Inner projections for two charged anyons with statistics parameter 2/5 in a trap

Two anyons in a plane gain the phase exp(iπα), α = 2/5, on exchange, and their wavefunction vanishes at contact. They have H = ½(p₁² + p₂² + r₁² + r₂²) + V in oscillator units, with V = 1/r at distance r. E is the lowest level with relative angular momentum −2 + α and an unexcited centre of mass.

Bounds are rounded outwards (lower ones down, upper ones up). Gaps come from the printed numbers.

Write the state as f(r) times the free r^(8/5) exp(−r²/4). On f, H = 18/5 + K + V, and means ⟨…⟩ have the weight r^(21/5) exp(−r²/2). Here Krᵏ = k rᵏ − k(k + 16/5) rᵏ⁻², so Kr = −(21/5)/r + r and Kr² = −52/5 + 2r². Its levels are 0, 2, 4, … ⟨Krᵏ⟩ = 0 and ⟨r⟩ = μ = √2 Γ(31/10)/Γ(13/5) ≈ 2.173930 give ⟨r⁻¹⟩ = (5/21)μ, ⟨r²⟩ = 26/5, ⟨r³⟩ = (31/5)μ, ⟨r⁴⟩ = 936/25 and ⟨r⁵⟩ = (1271/25)μ.

Schwarz's inequality gives V ≥ |g⟩⟨g|/⟨g²/V⟩ for any g. Choosing g = (K − ε)f makes this weaker repulsion solvable: it lifts as many of K's levels above ε as the quadratic form G = ⟨fg⟩ + ⟨g²/V⟩ has negative directions. Try f = 1 + (5/21)r, with Kf = −1/r + (5/21)r and 1/V = r:
⟨f²⟩ = ⟨1 + (10/21)r + (25/441)r²⟩ = 1 + (10/21)μ + 130/441 = 571/441 + (10/21)μ
⟨f Kf⟩ = ⟨−1/r − 5/21 + (5/21)r + (25/441)r²⟩ = −(5/21)μ − 5/21 + (5/21)μ + 130/441 = 25/441
⟨rf²⟩ = ⟨r + (10/21)r² + (25/441)r³⟩ = μ + 52/21 + (155/441)μ = 52/21 + (596/441)μ
⟨rf Kf⟩ = ⟨−1 − (5/21)r + (5/21)r² + (25/441)r³⟩ = −1 − (5/21)μ + 26/21 + (155/441)μ = 5/21 + (50/441)μ
⟨r(Kf)²⟩ = ⟨1/r − (10/21)r + (25/441)r³⟩ = (5/21)μ − (10/21)μ + (155/441)μ = (50/441)μ.
So G ≈ 0.30317 − 3.2991ε + 5.4142ε², negative from 0.113 to 0.497. Hence E − 18/5 ≥ 0.496. This f has the exact cusp, so (K + V)f = 5/21 + (5/21)r, with mean 0.50375 and variance 0.00287. Temple's bound with the free level 2 is 0.501.

At ε = 0.502, one level must be lifted:
f = 1 + 0.21r − 0.0093r²
g = −0.882/r − 0.40528 + 0.10458r − 0.0139314r²
⟨fg⟩ ≈ ⟨−0.882/r − 0.5905 + 0.0276738r + 0.0117995r² − 0.003898188r³ + 0.000129562r⁴⟩ ≈ −0.973197
⟨g²/V⟩ ≈ ⟨0.777924/r + 0.7149139 − 0.02022724r − 0.06019338r² + 0.02222921r³ − 0.002913892r⁴ + 0.0001940839r⁵⟩ ≈ 0.972559.
G ≈ −0.000638 < 0, so E − 18/5 ≥ 0.502. Bazley's projection on 1, 2, 4, 8 and 16 of K's eigenfunctions gives 0.459, 0.489, 0.4988, 0.50145 and 0.50212.

Building f from the first n of 1, r, r², …, with Rayleigh–Ritz in the same, encloses E − 18/5. Gaps are relative to V's shift of this level, about 0.502.
n | lower | upper | gap | time
2 | 0.50167 | 0.50244 | 0.15% | 6 ms
3 | 0.502320 | 0.502348 | 0.0056% | 8 ms
4 | 0.5023443 | 0.5023459 | 0.00032% | 10 ms
6 | 0.5023457488 | 0.5023457552 | 1.3×10⁻⁶% | 20 ms
So 4.1023457488 ≤ E ≤ 4.1023457552.